Ising model on the triangular bilayer: how to share the energy among clusters

The infinite triangular bilayer consists of the integer points (x, y, z) with z = 0 or 1, with metric R² = x² + xy + y² + z². Each site has a spin σ = ±1, and H = Σ J σᵢσⱼ, counting each pair once, with couplings labelled by symmetry class.

class | R² | example | pairs per site
1 | 1 | (0,0,0) to (1,0,0), Δz = 0 | 3
1′ | 1 | (0,0,0) to (0,0,1), Δz = ±1 | 1/2
2 | 2 | (0,0,0) to (1,0,1) | 3

Bound the ground-state energy per site, E₀, for (J₁, J₁′, J₂) = (3, 1, 1), (6, 5, −4) and (8, −1, 4).

With spatial averages C = ⟨σᵢσⱼ⟩, the energy per site is E = 3J₁C₁ + (1/2)J₁′C₁′ + 3J₂C₂. If a cluster's energy ε averages to E over its symmetry images, then E₀ ≥ min ε. Equal shares divide each coefficient by the number of such terms in the cluster. Optimized shares, from a linear program, move weight between terms that are congruent under the lattice's symmetries. Consistent marginals also allow differences of congruent products that are not in H, which average to zero too. Every bound is checked exactly on all states. The clusters need not be nested, and a site's letter also stands for its value.

sites | cluster | terms in C₁, C₁′, C₂ | states up to symmetry
6 | a (0,0,0), b (1,0,0), c (0,1,0), d (0,0,1), e (1,0,1), f (0,1,1) | 6, 3, 6 | 13
8 | a (1,−1,0), b (−1,0,0), c (0,0,0), d (0,1,0), e (0,−1,1), f (0,0,1), g (1,0,1), k (−1,1,1) | 6, 1, 12 | 46
10 | a (0,0,0), b (1,0,0), c (2,0,0), d (0,1,0), e (1,1,0), f (0,0,1), g (1,0,1), k (2,0,1), l (0,1,1), m (1,1,1) | 14, 5, 14 | 288
14 | a (1,0,0), b (2,0,0), c (0,1,0), d (1,1,0), e (2,1,0), f (0,2,0), g (1,2,0), k (1,0,1), l (2,0,1), m (0,1,1), o (1,1,1), p (2,1,1), r (0,2,1), s (1,2,1) | 24, 7, 24 | 904

The 6-site cluster can be checked by hand. The table below lists its states up to symmetry and a flip of all spins, with their sums of the terms in C₁, C₁′, C₂, and their energies.
For (3, 1, 1), equal shares for (C₁, C₁′, C₂) are (3/2, 1/6, 1/2), which gives ε₁ ≥ −23/6.
For (6, 5, −4), equal shares are (3, 5/6, −2), which gives ε₂ ≥ −25/2.
For (8, −1, 4), equal shares are (4, −1/6, 2), which gives ε₃ ≥ −25/2.

abcdef | sums of its terms | 6ε₁ | 6ε₂ | 6ε₃
++++++ | 6, 3, 6 | 75 | 51 | 213
+++++− | 2, 1, 2 | 25 | 17 | 71
++++−− | 2, −1, −2 | 11 | 55 | 25
+++−−− | 6, −3, −6 | 33 | 165 | 75
++−++− | −2, 3, −2 | −21 | 3 | −75
++−+−+ | −2, −1, 2 | −13 | −65 | −23
++−+−− | −2, 1, −2 | −23 | −7 | −73
++−−−+ | −2, −3, 2 | −15 | −75 | −21

For (3, 1, 1), take σ = −1 only at (0,0,0), (0,0,1), (0,1,1), with periods (1,1,0), (−1,2,0) (6-site cell). Its moments (C₁, C₁′, C₂) are (−1/3, 1/3, −1/3), so E₀ ≤ −23/6. The table gives a lowest state of each cluster under equal shares, and its lower bounds. Gaps, in brackets, are relative to the ordering energy (a uniformly random configuration’s energy minus this one’s), 23/6. Consistent marginals gain nothing over optimized shares on these clusters. An entry “same” repeats the bound to its left.

sites | lowest state | equal | optimized
6 | ++−+−− | −23/6 | same
8 | ++−+−+−− | −19/2 (148%) | −9 (135%)
10 | ++−−++−−−+ | −339/70 (26%) | −23/6
14 | +−−+++−+−−−++− | −79/14 (47%) | −23/6

So E₀ = −23/6. On 8 sites equal shares pick ++−+−+−−, which, averaged over the cluster's symmetries, gives ⟨af⟩ = 1 but ⟨ae⟩ = −1, although these are congruent.

For (6, 5, −4), take σ = −1 only where y + z ≡ 0 mod 2 (4-site cell). Its moments are (−1/3, −1, 1/3), so E₀ ≤ −25/2. Gaps, in brackets, are relative to the ordering energy, 25/2. Consistent marginals gain nothing over optimized shares on these clusters.

sites | lowest state | equal | optimized
6 | ++−−−+ | −25/2 | same
8 | ++−+−+−− | −41/2 (64%) | −18 (44%)
10 | ++−−+−−++− | −215/14 (23%) | −25/2
14 | +−−+++−−++−−−+ | −35/2 (40%) | −25/2

So E₀ = −25/2.

For (8, −1, 4), take σ = −1 only where y ≡ 0 mod 2 (4-site cell). Its moments are (−1/3, 1, −1/3), so E₀ ≤ −25/2. Gaps, in brackets, are relative to the ordering energy, 25/2. Consistent marginals gain nothing over optimized shares on these clusters.

sites | lowest state | equal | optimized
6 | ++−++− | −25/2 | same
8 | ++−++−++ | −49/2 (96%) | −24 (92%)
10 | ++−−+++−−+ | −223/14 (27%) | −25/2
14 | +−−+++−+−−+++− | −37/2 (48%) | −25/2

So E₀ = −25/2.

The linear programs for the two largest clusters took 0.1 s on 10 sites and 0.4 s on 14 sites.